Second-order bounds on the double occupancy of C3 in NH₂CHCHCHCH₂

C₄H₇N is the planar all-trans zigzag NH₂–CH–CH–CH–CH₂, numbered 1 to 5 in that order. Its chain bonds lie in the yz plane at ±30° to +y, with the even atoms towards +z, and all its angles are 120°. It has N1–C2 = 1.37, C2–C3 = 1.36, C3–C4 = 1.45, C4–C5 = 1.35, N–H = 1.01 and C–H = 1.09 Å. Ĥ is the Coulomb Hamiltonian of 6 π electrons (32 more are frozen) in 5 orbitals: π₁² π₂² π₃² of Hartree–Fock (RHF) in cc-pVDZ, and the 2 virtual π combinations closest to the STO-3G space. Its rounded integrals define a finite-basis problem, not the continuum one. Energies are in Eh, with totals counted from E(RHF) = −209.964 Eh. The Fock levels are π₁ −0.503 (54% on N1), π₂ −0.397 (37% on C4), π₃ −0.260 (29% each on C3 and C5), π₄ 0.246 (35% on C2) and π₅ 0.403 (33% on C4). Percentages are uncertified weights of orbitals on atoms and, below, of vectors in excitations i → a of the RHF determinant (only the largest are listed).

ψ is the lowest of 50 ¹A′ states (in Cs), and A is the double occupancy of C3, n↑n↓ in its atomic π orbital. Operators are projected on these states. Atomic orbitals are the valence STO-3G functions, projected on the active orbitals and Löwdin-orthogonalized. Enclose ⟨A⟩ in ψ with a width quadratic in the error of the trial states φ: the normalized Møller–Plesset wavefunctions through a given order. A sharp floor under the second level may be used. Bounds are rounded outwards. Widths are taken from the printed bounds; other table entries, intermediate steps and diagnostics use unrounded values.

As exceptions, shares of the width and ratios quoted in the text come from the printed numbers. The bound s on the sine of φ's angle to ψ is rounded up.

On the ¹A′ states, verified factorizations give A₋ = 0 ≤ A ≤ A₊ = 1. The second ¹A′ level (26% π₂ → π₄), rounded down, is β = 0.287. A verified Cholesky factorization of Ĥ − β plus a rank-one term proves that only ψ lies below it (this step needs the whole matrix, and is not timed below). Let E and a be the means in φ, r = (Ĥ − E)φ, σ = ‖r‖ and f = (A − a)φ. By Temple and Eckart, the sine of φ's angle to ψ is at most s = σ/√(σ² + (β − E)²).

For x ⊥ φ, subtracting [Ĥ, |x⟩⟨φ| − |φ⟩⟨x|] from A leaves ⟨A⟩ unchanged since ψ is an eigenstate (the hypervirial theorem). In φ, the mean becomes a′ = a − 2⟨r, x⟩ and the spread ρ = ‖f − Kx‖, where K is Ĥ − E projected off φ. Splitting ψ along and across φ then puts ⟨A⟩ between a′ ∓ 2sρ + s²(A∓ − a′ ∓ 2σ‖x‖), and solving Kx ≈ f removes the term linear in s.

Order 4 has E = −0.0469 and σ = 0.01057, so s = 0.01057/√(0.01057² + 0.3339²) ≈ 0.0317. It has a = 0.26220, ‖f‖ = 0.4398 and ⟨r, f⟩ = 0.00154. On f, K has mean 0.58548 and root mean square 0.61906, so the best multiple is x = (0.58548/0.61906²) f = 1.53 f, with ρ = 0.4398×√(1 − (0.58548/0.61906)²) ≈ 0.143. With x minimizing ρ among m vectors f, Kf, …:
m | ms | ρ | ‖x‖ | a′ | 2sρ | lower | upper
0 | – | 0.440 | 0 | 0.26220 | 0.0278 | 0.234 | 0.291
1 | 0.4 | 0.143 | 0.672 | 0.25750 | 0.00904 | 0.248 | 0.268
2 | 1 | 0.0530 | 0.822 | 0.25680 | 0.00335 | 0.2531 | 0.2610
4 | 2 | 0.0107 | 0.870 | 0.25636 | 0.000678 | 0.2554 | 0.2579
8 | 3 | 0.000531 | 0.875 | 0.25624 | 3.36×10⁻⁵ | 0.2559 | 0.2571
16 | 5 | 3.55×10⁻⁷ | 0.875 | 0.25624 | 2.25×10⁻⁸ | 0.2559 | 0.2570

At m = 8 the bounds are 0.25624 − 3.36×10⁻⁵ − 0.00100×(0.256 + 0.018) and 0.25624 + 3.36×10⁻⁵ + 0.00100×(0.744 + 0.018). The two terms in ρ are then 5.6% of the width, against 98% at m = 0. The last x is 25% π₃ → π₅, 22% π₃ → π₄ and 14% π₂ → π₅, and its largest contributions to a′ − a are −0.00096 (π₃ → π₄), −0.00071 (π₂ π₃ → π₄ π₅) and −0.00067 (π₃² → π₄²).

Diagonalization gives 0.2562290, from which these errors are counted. Each row uses the first m within 15% of its best width, and the last column divides its width by 0.0885, the distance from RHF's 0.3447 to the uncertified true 0.2562 (A₋ or A₊ marks a bound no better than that):
φ | dimension | σ | s | error of a | of the last a′ | width at m = 0 | m used | lower | upper | relative width
RHF | 1 | 0.188 | 0.549 | 0.089 | −0.0073 | 1.0 | 4 | 0.02 | 0.63 | 6.9
order 1 | 28 | 0.0823 | 0.247 | 0.049 | −0.00077 | 0.53 | 8 | 0.230 | 0.311 | 0.92
order 2 | 50 | 0.0403 | 0.121 | 0.025 | −5.3×10⁻⁵ | 0.25 | 8 | 0.251 | 0.269 | 0.20
order 3 | 50 | 0.0206 | 0.0617 | 0.013 | 1.1×10⁻⁵ | 0.12 | 8 | 0.2550 | 0.2593 | 0.049
order 4 | 50 | 0.0106 | 0.0317 | 0.0060 | 7.0×10⁻⁶ | 0.057 | 8 | 0.2559 | 0.2571 | 0.014
order 6 | 50 | 0.00263 | 0.00787 | 0.0011 | 1.2×10⁻⁶ | 0.015 | 16 | 0.256214 | 0.256277 | 0.00071
order 8 | 50 | 0.000618 | 0.00186 | 9.3×10⁻⁵ | 2.1×10⁻⁷ | 0.0033 | 16 | 0.2562283 | 0.2562318 | 4.0×10⁻⁵

From order 1 to order 8, s falls 130-fold, the plain width 160-fold and the corrected one 23000-fold. The RHF value, 0.34474112, is first excluded by order 1, and order 8 proves that correlation in this space lowers ⟨A⟩ by 0.0885093 to 0.0885129.

Changing C2–C3 from 1.36 Å, with new orbitals, order 8 gives:
C2–C3 | RHF | range | s | m | ρ | a′ | lower | upper
1.20 Å | 0.321 | [0, 1] | 0.0012 | 16 | 5.6×10⁻⁷ | 0.2503083 | 0.2503080 | 0.2503093
1.50 Å | 0.371 | [0, 1] | 0.0029 | 16 | 1.4×10⁻⁶ | 0.2645744 | 0.2645722 | 0.2645804
1.60 Å | 0.394 | [0, 1] | 0.0039 | 16 | 1.7×10⁻⁶ | 0.274705 | 0.274701 | 0.274716

So ⟨A⟩ rises at each step from 1.20 Å to 1.60 Å.